Bound states of a network with eight attractive vertices and four leads

The wires are BE, DG, FH, HI, HJ, IN, JL of length 1; AB, AD, BC, DF, EI, JK, KM, KN of length 2. Half-infinite leads start at A (two of them), G and H. A continuous ψ has the energy ∫ψ′² + Σαψ(vertex)², with α = −2 at A, D, E, F, G, L, M and N; α = 0 at B, C, H, I, J and K. Count the levels λ = −κ² below the continuum, and bound them.

Bounds on λ and κ are rounded outwards (lower ones down, upper ones up), and for the supersolution κ coth κℓ is rounded down and κ/sinh κℓ up. Percentages and factors come from the printed bounds, and are rounded up.

For given vertex values, named after the vertices, the least energy is approached with ψ linear on the wires and nearly constant on the leads:

−A² + 2B² + C²/2 − E²/2 − F²/2 − G² + 3H² + 5I²/2 + 5J²/2 + 3K²/2 − L² − 3M²/2 − N²/2 − AB − AD − BC − 2BE − DF − 2DG − EI − 2FH − 2HI − 2HJ − 2IN − JK − 2JL − KM − KN
= (1/2)(C − B)² − (G + D)² − (L + J)² − (3/2)(M + K/3)² − (A + B/2 + D/2)² + (7/4)(B + D/7 − 4E/7)² + (17/14)(D + 2E/17 − 7F/17)² − (37/34)(E − 2F/37 + 17I/37)² − (26/37)(F + 37H/26 + I/26)² + (115/26)(H − 5I/23 − 26J/115)² + (58/23)(I − 5J/58 − 23N/58)² + (472/145)(J − 145K/944 − 25N/944)² + (9005/5664)(K − 2907N/9005)² − (9586/9005)N².

With seven negative squares, there are exactly seven negative levels.

Cutting every wire at its midpoint lowers all levels, and forcing ψ = 0 at a vertex's neighbours raises the lowest. Either way, each attractive vertex is left at the centre of a star, whose κ solves one equation.

vertex | cut star | pinned star
A | κ[2 + 2 tanh(κ)] = 2, κ ≤ 0.64 | κ[2 + 2 coth(2κ)] = 2, κ ≥ 0.398
D | κ[tanh(κ/2) + 2 tanh(κ)] = 2, κ ≤ 1.005 | unbound: Σ1/ℓ = 2 ≥ 2
E, F, N | κ[tanh(κ/2) + tanh(κ)] = 2, κ ≤ 1.362 | κ[coth(κ) + coth(2κ)] = 2, κ ≥ 0.742
G | κ[1 + tanh(κ/2)] = 2, κ ≤ 1.279 | κ[1 + coth(κ)] = 2, κ ≥ 0.796
L | κ[tanh(κ/2)] = 2, κ ≤ 2.4 | κ[coth(κ)] = 2, κ ≥ 1.91
M | κ[tanh(κ)] = 2, κ ≤ 2.066 | κ[coth(2κ)] = 2, κ ≥ 1.99

So −5.76 ≤ λ₁ ≤ −3.96.

For given vertex values, the least energy plus κ²∫ψ² is a quadratic form. Its matrix Q has the diagonal α + κ×(leads) + Σκ coth κℓ and the off-diagonals −κ/sinh κℓ. At κ = 2.01, (κ coth κℓ, κ/sinh κℓ) is (2.083, 0.549) for ℓ = 1; (2.011, 0.073) for ℓ = 2. Rounded down and applied to (1, 1, 1, 1, 1, 1, 1, 1, 1, 1, 1, 7, 20, 1), Q gives

A: 6.042×1 − 0.073×(1 + 1) = 5.896
B: 6.105×1 − 0.073×(1 + 1) − 0.549×1 = 5.41
C: 2.011×1 − 0.073×1 = 1.938
D: 4.105×1 − 0.073×(1 + 1) − 0.549×1 = 3.41
E: 2.094×1 − 0.549×1 − 0.073×1 = 1.472
F: 2.094×1 − 0.073×1 − 0.549×1 = 1.472
G: 2.093×1 − 0.549×1 = 1.544
H: 8.259×1 − 0.549×(1 + 1 + 1) = 6.612
I: 6.177×1 − 0.073×1 − 0.549×(1 + 1) = 5.006
J: 6.177×1 − 0.549×(1 + 7) − 0.073×1 = 1.712
K: 6.033×1 − 0.073×(1 + 20 + 1) = 4.427
L: 0.083×7 − 0.549×1 = 0.032
M: 0.011×20 − 0.073×1 = 0.147
N: 2.094×1 − 0.549×1 − 0.073×1 = 1.472

Such a positive vector with no negative row (a supersolution) makes Q positive semidefinite, so λ₁ ≥ −4.0401. In general Q has one negative pivot for each level below −κ². Take the pivots from A to N.

At κ = 2 they are 6.00, 6.08, 2.00, 4.08, 2.03, 2.07, 2.00, 8.08, 6.11, 6.11, 6.00, 0.025, 0.00045, 2.02, and at 1.999 the negative one is M's −0.00055, so −4.0000 ≤ λ₁ ≤ −3.9960.
At κ = 1.975 they are 5.90, 6.00, 1.98, 4.00, 1.98, 2.03, 1.95, 7.98, 6.04, 6.04, 5.93, 0.00085, −0.025, 1.98, and at 1.974 the negative ones are L's −0.00011 and M's −0.025, so −3.9007 ≤ λ₂ ≤ −3.8966.
At κ = 1.1 they are 2.45, 3.60, 1.11, 1.60, 0.310, 0.464, 0.017, 0.697, 2.62, 2.51, 3.36, −0.898, −0.891, 0.193, and at 1.099 the negative ones are H's −0.026, L's −0.73 and M's −0.89, so −1.2100 ≤ λ₃ ≤ −1.2078.
At κ = 0.98 they are 2.00, 3.30, 0.996, 1.30, 0.093, 0.260, −0.415, 2.96, 2.54, 3.35, 3.04, −0.919, −1.01, 0.0041, and at 0.979 the negative ones are G's −0.42, L's −0.92, M's −1.0 and N's −0.00014, so −0.9604 ≤ λ₄ ≤ −0.9584.
At κ = 0.899 they are 1.70, 3.10, 0.919, 1.10, −0.051, 0.121, −1.03, 1.32, 4.69, 2.80, 2.82, −1.02, −1.08, 0.0044, and at 0.898 the negative ones are E's −0.053, G's −1.0, L's −1.0, M's −1.1 and N's −0.00018, so −0.8083 ≤ λ₅ ≤ −0.8064.
At κ = 0.86 they are 1.55, 3.00, 0.883, 1.00, −0.120, 0.051, −2.21, −0.167, 9.09, 5.59, 2.73, −0.906, −1.12, 0.0018, and at 0.859 the negative ones are E's −0.12, G's −2.3, H's −0.22, L's −0.91, M's −1.1 and N's −0.0061, so −0.7396 ≤ λ₆ ≤ −0.7378.
At κ = 0.439 they are 0.123, 0.722, 0.353, −7.43, −0.709, −0.218, 0.172, 2.80, −0.703, 3.70, 1.81, −1.20, −1.48, 0.604, and at 0.438 the negative ones are D's −8.6, E's −0.71, F's −0.22, I's −4.4, L's −1.3, M's −1.5 and N's −0.22, so −0.19273 ≤ λ₇ ≤ −0.19184.

Against those upper bounds, κ² of the deepest cut stars overstates the binding energies by at most 45%, 9.6%, 54%, 94%, a factor of 2.4, a factor of 2.3 and a factor of 5.3, and the supersolution, with κ set just above the numerical ground state's, overstates the first by at most 1.2%.